Building a superpotential for the soft-core Coulomb potential, one function at a time

In the continuum in three dimensions, H = −½∇² + V(r) in atomic units, with V(r) = −1/√(r² + 4). Bound the lowest level E with ℓ = 0 and with ℓ = 1 by factorizing H. Errors are relative to the binding energy.

Bounds are rounded outwards (lower ones down, upper ones up). Errors come from the printed numbers, unless stated otherwise.

For ℓ = 0 and any φ(r), let A = d/dr − 1/r + φ. On reduced radial functions H = ½A†A + L, where L = V + ½(φ′ + 2φ/r − φ²), so E ≥ inf L (Barta), as A†A ≥ 0. If the solution of Au = 0 has a finite norm and energy, it gives the upper bound ⟨L⟩. Maximizing inf L is a convex problem. Of 27 candidate terms, each step adds the one that does best and can be rounded and proved in interval arithmetic, with near ties going to the shorter formula. A few of the others, picked by rank, are compared with it, using unrounded and uncertified optima. The tables give each step's bounds, L at a few radii, and the time to round and prove the lower bound. Errors are measured from the middle of the node count's interval.

1. Alone, r e^(−0.2r) leaves an error of 2.5%. Using r/√(4 + r²) instead would make it 2.3 times as large, and using r/(25 + r²) instead would make it 3.2 times as large. With φ = 0.238r e^(−0.2r), L = 0.357e^(−0.2r) − 0.0238r e^(−0.2r) − 1/√(4 + r²) − 0.028322r²e^(−0.4r) ≥ −0.1978, tightest at r ≈ 3.6.
2. Adding r e^(−0.04r²) removes 48% of the error. That gain would be 68% as large with r/√(100 + r²), under 1% with 1/√r and under 1% with a constant. With φ = 0.31r e^(−0.2r) − 0.05r e^(−0.04r²), L = 0.465e^(−0.2r) − 0.031r e^(−0.2r) − 1/√(4 + r²) − 0.075e^(−0.04r²) + 0.002r²e^(−0.04r²) − 0.04805r²e^(−0.4r) + 0.0155r²e^(−0.04r(5 + r)) − 0.00125r²e^(−0.08r²) ≥ −0.1955, tightest at r ≈ 2.4 and 5.0.
3. Adding r/(1 + r²) removes 41% of the error. That gain would be 76% as large with r e^(−r), under 1% with 1/√r and under 1% with a constant. With φ = 0.31r e^(−0.2r) − 0.048r e^(−0.04r²) − 0.03r/(1 + r²), φ′ = 0.062(5 − r)e^(−0.2r) + 0.00192(2r² − 25)e^(−0.04r²) + 0.03(1 + r)(r − 1)/(1 + r²)² and L ≥ −0.1945, tightest at r ≈ 1.6 and 5.2.
4. Adding r/√(4 + r²) removes 43% of the error. That gain would be 97% as large with r e^(−0.01r²). With φ = 0.27r e^(−0.2r) − 0.047r e^(−0.04r²) − 0.045r/(1 + r²) + 0.0822r/√(4 + r²), φ′ = 0.054(5 − r)e^(−0.2r) + 0.00188(2r² − 25)e^(−0.04r²) + 0.045(1 + r)(r − 1)/(1 + r²)² + 0.3288/(4 + r²)^(3/2) and L ≥ −0.19387, tightest at r ≈ 2.4 and 5.3.
5. Adding r/(4 + r²) removes 79% of the error. That gain would be 74% as large with r e^(−0.25r²). With φ = 0.03r e^(−0.2r) − 0.01r e^(−0.04r²) + 0.009r/(1 + r²) + 0.5509r/√(4 + r²) − 0.3749r/(4 + r²), φ′ = 0.006(5 − r)e^(−0.2r) + 0.0004(2r² − 25)e^(−0.04r²) − 0.009(1 + r)(r − 1)/(1 + r²)² + 2.2036/(4 + r²)^(3/2) + 0.3749(2 + r)(r − 2)/(4 + r²)² and L ≥ −0.19322, tightest at r ≈ 1.2, 3.1 and 6.8.

A validated node count gives −0.193042199 < E < −0.193042198.
step | lower | error | upper | error | L(0.5) | L(1.7) | L(3.2) | L(5.1) | L(9) | time
1 | −0.1978 | 2.5% | u ∉ L² | – | −0.1786 | −0.1971 | −0.1976 | −0.1934 | −0.1475 | 20 ms
2 | −0.1955 | 1.3% | u ∉ L² | – | −0.1588 | −0.1940 | −0.1952 | −0.1952 | −0.1727 | 40 ms
3 | −0.1945 | 0.76% | u ∉ L² | – | −0.1858 | −0.1944 | −0.1935 | −0.1945 | −0.1719 | 80 ms
4 | −0.19387 | 0.43% | −0.19277 | 0.14% | −0.19341 | −0.19348 | −0.19367 | −0.19382 | −0.1756 | 0.1 s
5 | −0.19322 | 0.092% | −0.19304140 | 0.00041% | −0.19043 | −0.19302 | −0.19322 | −0.19300 | −0.19190 | 0.2 s

Refitting without one term multiplies the final unrounded error by 1.3 (r e^(−0.2r)), 2.4 (r e^(−0.04r²)), 1.1 (r/(1 + r²)), 5.4 (r/√(4 + r²)) and 4.6 (r/(4 + r²)). At step 5 the dual optimum (uncertified), the lowest-energy distribution that these terms can't rule out, puts probabilities 0.191, 0.644 and 0.165 at r ≈ 1.18, 3.23 and 6.65. Its ⟨r⟩ ≈ 3.40 and ⟨V⟩ ≈ −0.276 compare with the true 3.42 and −0.276.

For ℓ = 1, L = V + ½(φ′ + 4φ/r − φ²).

1. Alone, r/√(4 + r²) leaves an error of 3.6%. Using a constant instead would make it 2.4 times as large, and using r e^(−0.2r) instead would make it 3.2 times as large. With φ = 0.4r/√(4 + r²), L = −0.08r²/(4 + r²) − 0.2r²/(4 + r²)^(3/2) ≥ −0.101, tightest at r ≈ 5.0. Here u = r² exp(−0.4√(4 + r²)).
2. Adding r/√(25 + r²) removes 95% of the error. That gain would be 94% as large with r/(4 + r²). With φ = 0.283r/√(4 + r²) + 0.1446r/√(25 + r²), L = −0.2925/√(4 + r²) + 0.3615/√(25 + r²) − 0.0400445r²/(4 + r²) − 0.0409218r²/√(100 + 29r² + r⁴) − 0.01045458r²/(25 + r²) − 0.1415r²/(4 + r²)^(3/2) − 0.0723r²/(25 + r²)^(3/2) ≥ −0.09769, tightest at r ≈ 3.5 and 8.3. Here u = r² exp(−0.1446√(25 + r²) − 0.283√(4 + r²)).
3. Adding r/(4 + r²) removes 76% of the error. That gain would be 78% as large with r e^(−0.25r²). With φ = 0.38r/√(4 + r²) + 0.055r/√(25 + r²) − 0.1598r/(4 + r²), φ′ = 1.52/(4 + r²)^(3/2) + 1.375/(25 + r²)^(3/2) + 0.1598(2 + r)(r − 2)/(4 + r²)² and L ≥ −0.097552, tightest at r ≈ 6.8.

A validated node count gives −0.097508096 < E < −0.097508095.
step | lower | error | upper | error | L(2) | L(3.8) | L(6.1) | L(9.2) | L(20) | time
1 | −0.101 | 3.6% | −0.097408 | 0.10% | −0.0754 | −0.0991 | −0.1004 | −0.0967 | −0.0891 | 10 ms
2 | −0.09769 | 0.19% | −0.09750721 | 0.00091% | −0.09536 | −0.09767 | −0.09760 | −0.09767 | −0.09628 | 40 ms
3 | −0.097552 | 0.045% | −0.09750798 | 0.00012% | −0.097431 | −0.097535 | −0.097547 | −0.097493 | −0.096732 | 60 ms

At step 2 the dual optimum (uncertified), the lowest-energy distribution that these terms can't rule out, puts probabilities 0.384 and 0.616 at r ≈ 3.51 and 8.26. Its ⟨r⟩ ≈ 6.44 and ⟨V⟩ ≈ −0.168 compare with the true 6.50 and −0.167.

These factorizations alone put the excitation energy between 0.09548 and 0.09572.